Testing a local energy with a kink for a quadratic-plus-quartic potential on the line

(a) A particle on the line has H = −d²/dx² + V with V = x⁴ + x² (ħ²/2m = 1). E₀ is its lowest energy. It is claimed that ξ = exp(|x|/4 − 4x²/5) has Hξ/ξ ≥ C = 61/40 for x ≠ 0, and hence that E₀ ≥ C. Check the argument and its conclusion.
(b) As in (a), with V = 2x⁴ + x², ξ = exp(|x|/4 − 7x²/8) and C = 27/16.
(c) As in (a), with V = 9x⁴ + x², ξ = exp(|x|/4 − 5x²/4) and C = 9/4.

Bounds are rounded outwards (lower ones down, upper ones up). Gaps and percentages come from the rounded numbers as printed.

(a) The ground state has no node, so work among even states. By symmetry all formulas are written for x > 0.

With W = −ξ′/ξ = 8x/5 − 1/4 and U = V + W′ − W²,
  W′ = 8/5 and W² = 64x²/25 − 4x/5 + 1/16
  U = x⁴ − 39x²/25 + 4x/5 + 123/80
  U − 61/40 = x⁴ − 39x²/25 + 4x/5 + 1/80 = (x − 3/4)²(x² + 40x/27 + 1/45) + x³/54 + 31x²/400 ≥ 0
so the premise is right. But W jumps from 1/4 to −1/4 at the origin, which adds −(1/2)δ(x) to U. The argument proves only H + (1/2)δ(x) ≥ 61/40.

The state ψ = e^(−ax²/2) has ⟨xⁿ⁺²⟩/⟨xⁿ⟩ = (n + 1)/(2a), and kinetic energy a/2. So ⟨H⟩ = a/2 + 3/(4a²) + 1/(2a), which has a minimum near a = 1.67, and a = 3/2 gives E₀ ≤ 3/4 + 1/3 + 1/3 = 17/12 < 1.417. That is less than C, so the conclusion is false.

A valid lower bound. For real W(x), integrating ‖ψ′ + Wψ‖² by parts gives H = A†A + U, with A = d/dx + W and U = V + W′ − W² (W(0) = 0 leaves no boundary term). As A†A ≥ 0, E₀ ≥ inf U, and a number lies under U if the difference can be written with no negative term. With W = bx² + ax, U = (1 − b²)x⁴ − 2abx³ + (1 − a²)x² + 2bx + a, and inf U is largest near a = 1.31 and b = 0.267. For W = x²/4 + 13x/10,
  W′ = x/2 + 13/10 and W² = x⁴/16 + 13x³/20 + 169x²/100
  U = 15x⁴/16 − 13x³/20 − 69x²/100 + x/2 + 13/10
  U − 13/10 = 15x⁴/16 − 13x³/20 − 69x²/100 + x/2 = x(x − 4/5)²(15x/16 + 29/40) + (1/8)x(x − 13/25)² + 11x/5000 ≥ 0
so E₀ ≥ 13/10 = 1.3.

So 1.300 ≤ E₀ ≤ 1.417, a gap of 8.4% of the zero-point energy. Numerically (uncertified) E₀ ≈ 1.3924. On the same scale the lower bound misses it by 6.6%, and the upper by 1.8%. C = 1.525 lies above the numerical E₀ by 9.5% of that scale.

(b) With W = −ξ′/ξ = 7x/4 − 1/4 and U = V + W′ − W²,
  W′ = 7/4 and W² = 49x²/16 − 7x/8 + 1/16
  U = 2x⁴ − 33x²/16 + 7x/8 + 27/16
  U − 27/16 = 2x⁴ − 33x²/16 + 7x/8 = 2x²(x − 1/2)² + 2x(x − 41/64)² + 111x/2048 ≥ 0
so the premise is right. But W jumps from 1/4 to −1/4 at the origin, which adds −(1/2)δ(x) to U. The argument proves only H + (1/2)δ(x) ≥ 27/16.

The state ψ = e^(−ax²/2) has ⟨xⁿ⁺²⟩/⟨xⁿ⟩ = (n + 1)/(2a), and kinetic energy a/2. So ⟨H⟩ = a/2 + 3/(2a²) + 1/(2a), which has a minimum near a = 2.00, and a = 2 gives E₀ ≤ 1 + 3/8 + 1/4 = 13/8 = 1.625. That is less than C, so the conclusion is false.

A valid lower bound. With W = bx² + ax, U = (2 − b²)x⁴ − 2abx³ + (1 − a²)x² + 2bx + a, and inf U is largest near a = 1.49 and b = 0.416. For W = x²/3 + 3x/2,
  W′ = 2x/3 + 3/2 and W² = x⁴/9 + x³ + 9x²/4
  U = 17x⁴/9 − x³ − 5x²/4 + 2x/3 + 3/2
  U − 729/500 = 17x⁴/9 − x³ − 5x²/4 + 2x/3 + 21/500 = (x − 7/10)²(17x²/9 + 74x/45 + 227/3150) + (86/1575)(x − 7/20)² ≥ 0
so E₀ ≥ 729/500 = 1.458.

So 1.458 ≤ E₀ ≤ 1.625, a gap of 10% of the zero-point energy. Numerically (uncertified) E₀ ≈ 1.6075. On the same scale the lower bound misses it by 9.3%, and the upper by 1.1%. C = 1.6875 lies above the numerical E₀ by 5.0% of that scale.

(c) With W = −ξ′/ξ = 5x/2 − 1/4 and U = V + W′ − W²,
  W′ = 5/2 and W² = 25x²/4 − 5x/4 + 1/16
  U = 9x⁴ − 21x²/4 + 5x/4 + 39/16
  U − 9/4 = 9x⁴ − 21x²/4 + 5x/4 + 3/16 = (x − 1/2)²(9x² + 9x + 1/2) + (x − 1/4)² ≥ 0
so the premise is right. But W jumps from 1/4 to −1/4 at the origin, which adds −(1/2)δ(x) to U. The argument proves only H + (1/2)δ(x) ≥ 9/4.

Let E₁ be the next level in this sector. The harmonic potential V₀ = 16x² has levels eₙ = 4(4n + 1). Since
  V − V₀ + 25/4 = 9x⁴ − 15x² + 25/4 = 9(x² − 5/6)² ≥ 0
min–max gives E₁ ≥ 20 − 25/4 = 55/4. If E₁ ≥ ρ, then (H − E₀)(H − ρ) ≥ 0, so a state of mean energy η < ρ and variance σ² gives Temple's bounds η − σ²/(ρ − η) ≤ E₀ ≤ η.

For ψ = φ = e^(−3x²/2), (H − 3)ψ = (9x⁴ − 8x²)φ. Averaging over the normalized φ², ⟨xⁿ⁺²⟩/⟨xⁿ⟩ = (n + 1)/6, so ⟨x²⟩ = 1/6, ⟨x⁴⟩ = 1/12, ⟨x⁶⟩ = 5/72 and ⟨x⁸⟩ = 35/432. Then
  (ψ, (H − 3)ψ) = ⟨9x⁴ − 8x²⟩ = 3/4 − 4/3 = −7/12
  ‖(H − 3)ψ‖² = ⟨81x⁸ − 144x⁶ + 64x⁴⟩ = 105/16 − 10 + 16/3 = 91/48
so η = 3 − 7/12 = 29/12 and σ² = 91/48 − (7/12)² = 14/9. Thus E₀ ≥ 29/12 − (14/9)/(55/4 − 29/12) = 155/68 > 2.279. That exceeds C, so the conclusion happens to be true.

So 2.279 ≤ E₀ ≤ 2.417, a gap of 5.8% of the zero-point energy. Numerically (uncertified) E₀ ≈ 2.3760. On the same scale the lower bound misses it by 4.1%, and the upper by 1.7%. C = 2.25 lies below the numerical E₀ by 5.3% of that scale.